How many s, p, d, f and g electrons does Pa²⁶⁺ have?

The protactinium ion Pa²⁶⁺ has 65 electrons and a fixed nucleus, with H = Σᵢ(−½∇ᵢ² − 91/rᵢ) + W (continuum, nonrelativistic, atomic units), where W sums 1/rᵢⱼ over 2080 pairs. Let n count the electrons with orbital angular momentum l. Bound ⟨n⟩ in an exact ground state, of energy E.

Bounds are rounded outwards (lower ones down, upper ones up). The gap and percentages come from the printed numbers.

The Hartree–Fock determinant [Kr] 4d¹⁰ 4f¹⁴ 5s² 5p³ ⁴S° gives E ≤ −24736. So for any number t, a lower bound L on H + tn gives, in the ground state, t⟨n⟩ ≥ L − E ≥ L + 24736. Smearing the 65 electrons to Gaussians of width s lowers their repulsion, and their difference from a screening charge (charges q shaped like exp(−r²/a²)) has a positive Coulomb energy. Dropping that square gives Onsager's inequality W ≥ Σᵢu(rᵢ) − D, with u(r) = maxₛ[Σq erf(r/√(a² + s²))/r − 1/(√(2π)s)] and D = ΣΣqq′/√(π(a² + a′²)). That leaves independent electrons, whose lowest levels we add up. At t = 0, (q, a) = (2.2, 0.018), (7.6, 0.055), (18.9, 0.14), (35.7, 0.35) gives D ≤ 7869.49 (the unrounded sum of self-energies near 107, 419, 1018, 1453 and cross terms near 326, 332, 253, 1078, 864, 2020). At a few radii, with one term for each Gaussian and the smeared electron's self-energy last, adding the terms as rounded:

r | best s | u(r) | screened charge 91 − ru
0.01 | 0.012 | 107 + 151 + 152 + 115 − 33 = 492 | 86.1
0.03 | 0.017 | 67 + 137 + 149 + 115 − 23 = 445 | 77.7
0.1 | 0.036 | 22.0 + 73.6 + 127.0 + 111.5 − 11.1 = 323.0 | 58.7
0.3 | 0.087 | 7.3 + 25.3 + 62.4 + 90.5 − 4.6 = 180.9 | 36.7
1 | 0.38 | 2.20 + 7.60 + 18.89 + 35.48 − 1.05 = 63.12 | 27.9

Lower bounds on the filled levels of −½∇² − 91/r + u are 1s² −3665.03, 2s² −660.41, 2p⁶ −641.54, 3s² −186.19, 3p⁶ −176.57, 3d¹⁰ −158.12, 4s² −65.52, 4p⁶ −60.99, 4d¹⁰ −52.42, 4f¹⁴ −40.50, 5s² −31.09, 5p³ −29.13, so E ≥ −17250.87 − 7869.49 ≥ −25121. That gap, 385 or 1.6% of the upper bound's size, gets divided by t, so t can't be small, while a large t distorts the atom.

The term tn shifts every level of one l by t, so t > 0 bounds the count from below and t < 0 from above. Each time the screening is refitted and the levels are refilled. An l that the determinant leaves empty is only lowered. The table has the best t tried from a round series, and, if that gives information, a smaller and a larger one.

l | t | L | count
s | 100 | −24439 | ≥ 2.9
s | 200 | −23911 | ≥ 4.1
s | 500 | −22711 | ≥ 4.0
s | −20 | −25342 | ≤ 30.3
s | −50 | −25801 | ≤ 21.3
s | −100 | −27186 | ≤ 24.5
p | 70 | −24048 | ≥ 9.8
p | 150 | −23088 | ≥ 10.9
p | 300 | −22093 | ≥ 8.8
p | −20 | −25585 | ≤ 42.5
p | −50 | −26496 | ≤ 35.2
p | −100 | −28637 | ≤ 39.1
d | 70 | −24105 | ≥ 9.0
d | 150 | −23310 | ≥ 9.5
d | 300 | −23190 | ≥ 5.1
d | −20 | −25616 | ≤ 44.0
d | −50 | −26663 | ≤ 38.6
d | −100 | −28860 | ≤ 41.3
f | 3000 | −24853 | ≥ −0.1 (no information)
f | −20 | −25456 | ≤ 36.0
f | −50 | −26174 | ≤ 28.8
f | −100 | −27951 | ≤ 32.2
g | −15 | −25129 | ≤ 26.2
g | −30 | −25226 | ≤ 16.4
g | −70 | −26112 | ≤ 19.7

With the s levels lowered by 50, (q, a) = (4, 0.024), (16.5, 0.09), (33.5, 0.28), (9.9, 1.5) gives D ≤ 6953.76 and, per electron, the lower bounds 1s² −3731.55, 2s² −727.59, 2p⁶ −658.44, 3s² −253.44, 3p⁶ −193.80, 3d¹⁰ −175.44, 4s² −129.05, 5s² −89.49, 4p⁶ −74.55, 6s² −73.01, 4d¹⁰ −66.15, 7s² −64.79, 8s² −60.27, 9s² −57.56, 10s² −55.81, 4f⁷ −54.94, so H + tn ≥ −18846.34 − 6953.76 ≥ −25801. Compared with t = 0, the filling has 2 more in 6s, 2 more in 7s, 2 more in 8s, 2 more in 9s and 2 more in 10s, with 7 fewer in 4f and 3 fewer in 5p. Hence the s count is ≤ (−25801 + 24736)/(−50) ≤ 21.3.

With the d levels raised by 150, (q, a) = (2.7, 0.019), (8.9, 0.062), (26.6, 0.18), (26.6, 0.52) gives D ≤ 7159.59 and, per electron, the lower bounds 1s² −3681.39, 2s² −678.20, 2p⁶ −659.57, 3s² −199.96, 3p⁶ −190.68, 4s² −74.25, 4p⁶ −69.81, 4f¹⁴ −50.02, 5s² −34.22, 5p⁶ −32.18, 5f¹⁴ −23.63, 3d³ −23.25, so H + tn ≥ −16150.33 − 7159.59 ≥ −23310. Compared with t = 0, the filling has 3 more in 5p and 14 more in 5f, with 7 fewer in 3d and 10 fewer in 4d. Hence the d count is ≥ (−23310 + 24736)/150 ≥ 9.5.

With the f levels lowered by 50, (q, a) = (2.6, 0.019), (9.2, 0.063), (28, 0.18), (24.6, 0.53) gives D ≤ 7262.38 and, per electron, the lower bounds 1s² −3679.30, 2s² −674.10, 2p⁶ −655.58, 3s² −197.36, 3p⁶ −187.93, 3d¹⁰ −169.96, 4f¹⁴ −99.13, 5f¹⁴ −73.80, 4s² −73.71, 4p⁶ −69.23, 6f −64.72, so H + tn ≥ −18910.72 − 7262.38 ≥ −26174. Compared with t = 0, the filling has 14 more in 5f and 1 more in 6f, with 10 fewer in 4d, 2 fewer in 5s and 3 fewer in 5p. Hence the f count is ≤ (−26174 + 24736)/(−50) ≤ 28.8.

Taking the best rows, and that each count lies between 0 and 65:

l | determinant | certified
s | 2 + 2 + 2 + 2 + 2 | 4.1 to 21.3
p | 6 + 6 + 6 + 3 | 10.9 to 35.2
d | 10 + 10 | 9.5 to 38.6
f | 14 | 0.0 to 28.8
g | 0 | 0.0 to 16.4

The lower bounds account for 24.5 of the 65 electrons, or 38%. The table shows a positive mean count for s, p and d, and leaves that open for f and g.